Barta bounds for the 1sσ level of CaH²⁰⁺ at R = 0.3

An electron in ℝ³ has H = −½Δ − 20/r_A − 1/r_B in atomic units, with A and B fixed 0.3 apart. With ξ = (r_A+r_B)/0.3 and η = (r_B−r_A)/0.3, 1sσ is f(ξ)g(η), where f has no node and g has no node. We enclose its energy E without any integral.

Bounds are rounded outwards (lower ones down, upper ones up). Gaps come from the printed bounds.

The atomic ψ = exp(−20r_A) has Hψ/ψ = −200 − 1/r_B, which has no floor. With both cusps, exp(−20r_A − r_B) has Hψ/ψ = −401/2 − 20cos θ, where AB subtends θ at the electron, so −441/2 ≤ E ≤ −361/2.

For E = −(200/9)p², 2r_Ar_B(H−E) acts on fg as the sum of
X = −(ξ²−1)∂² − 2ξ∂ + p²(ξ²−1) − 6.3ξ and Y = −(1−η²)∂² + 2η∂ + p²(1−η²) − 5.7η.
X's lowest eigenvalue α and Y's lowest β grow with p and cancel at 1sσ, so α + β ≥ 0 at some p proves E ≥ −(200/9)p². By Barta's inequality they lie within the ranges of Xf/f and Yg/g for positive trial functions.

From below, take p = 3.04, t = (ξ−1)/(ξ+1) in [0,1), and f = (ξ+1)^(0.04) e^(−3.04ξ). Then Xf/f has the term (6.08×1.04 − 6.3)ξ ≥ 0.0232, and the rest is −0.2832 − 0.0016t, which runs from −0.2832 at t = 0 to −0.2848 at 1. Adding the ξ term's 0.0232, α ≥ −0.262.
Put g = exp(∫v dη) with v = 2.86 + 0.15η. Then Yg/g = 9.2416 − 5.7η − 9.2416η² − (1−η²)(8.3296 + 0.858η + 0.0225η²) + 2η(2.86 + 0.15η)
= 0.912 − 0.838η − 0.6345η² + 0.858η³ + 0.0225η⁴,
whose turning and end values are 0.2800 at η = −1, 1.0922 at −0.38, 0.2799 at 0.85 and 0.3200 at 1. So β ≥ 0.279, α + β ≥ 0.017, and E ≥ −(200/9)(3.04)² ≥ −205.4. Here and below, coefficients are shown rounded, but each step and value uses the exact ones.

From above, take p = 3.02, and f = (ξ+1)^(0.04) e^(−3.02ξ). Then Xf/f has the term (6.04×1.04 − 6.3)ξ ≤ −0.0184, and the rest is −0.2816 − 0.0016t, which runs from −0.2816 at t = 0 to −0.2832 at 1. Adding the ξ term's −0.0184, α ≤ −0.300.
Put g = exp(∫v dη) with v = 2.98 + 0.01η. Then Yg/g = 9.1204 − 5.7η − 9.1204η² − (1−η²)(8.8904 + 0.0596η + 0.0001η²) + 2η(2.98 + 0.01η)
= 0.23 + 0.2004η − 0.2101η² + 0.0596η³ + 0.0001η⁴,
whose turning and end values are −0.2400 at η = −1, 0.2879 at 0.67 and 0.2800 at 1. So β ≤ 0.288, α + β ≤ −0.012, and E ≤ −(200/9)(3.02)² ≤ −202.67.

At p = 3.04, β's floor 0.279 becomes −5.40 without the coefficient 2.86 and −0.02 without the coefficient 0.15. Without (ξ+1)^(0.04), Xf/f would fall like −0.22ξ and give no bound.

Tuning p and the polynomials in the two exponents, of the listed degrees in t and η, gives these bounds on E. It starts from a fit to the finite-difference results below. The slack is how far the floors lie under α and β at the true p.
degrees | lower | upper | gap/(−E) | slack under α, β | time
0, 0 | −769 | −29 | 364% | 0.002, 6 | 4 ms
0, 1 | −221 | −203 | 8.9% | 0.002, 0.3 | 30 ms
1, 2 | −204.6 | −203.3 | 0.64% | 8×10⁻⁶, 0.03 | 70 ms
1, 3 | −203.51 | −203.32 | 0.093% | 8×10⁻⁶, 0.005 | 90 ms
2, 4 | −203.361 | −203.332 | 0.014% | <10⁻⁶, 0.0008 | 90 ms
3, 6 | −203.3364 | −203.3346 | 0.00089% | <10⁻⁶, 4×10⁻⁵ | 0.1 s
4, 8 | −203.33525 | −203.33500 | 0.00012% | <10⁻⁶, 3×10⁻⁶ | 0.2 s

Finite differences, uncertified, give E ≈ −203.335 and α = −β ≈ −0.2917. At degree 2, the best Yg/g touches its floor at −1.00 (weight 0.07) and 0.86 (weight 0.93), the weights being the Lagrange multipliers of the search for the highest floor. As a distribution these have ⟨η⟩ = 0.73 and ⟨η²⟩ = 0.76, against the true 0.83 and 0.72.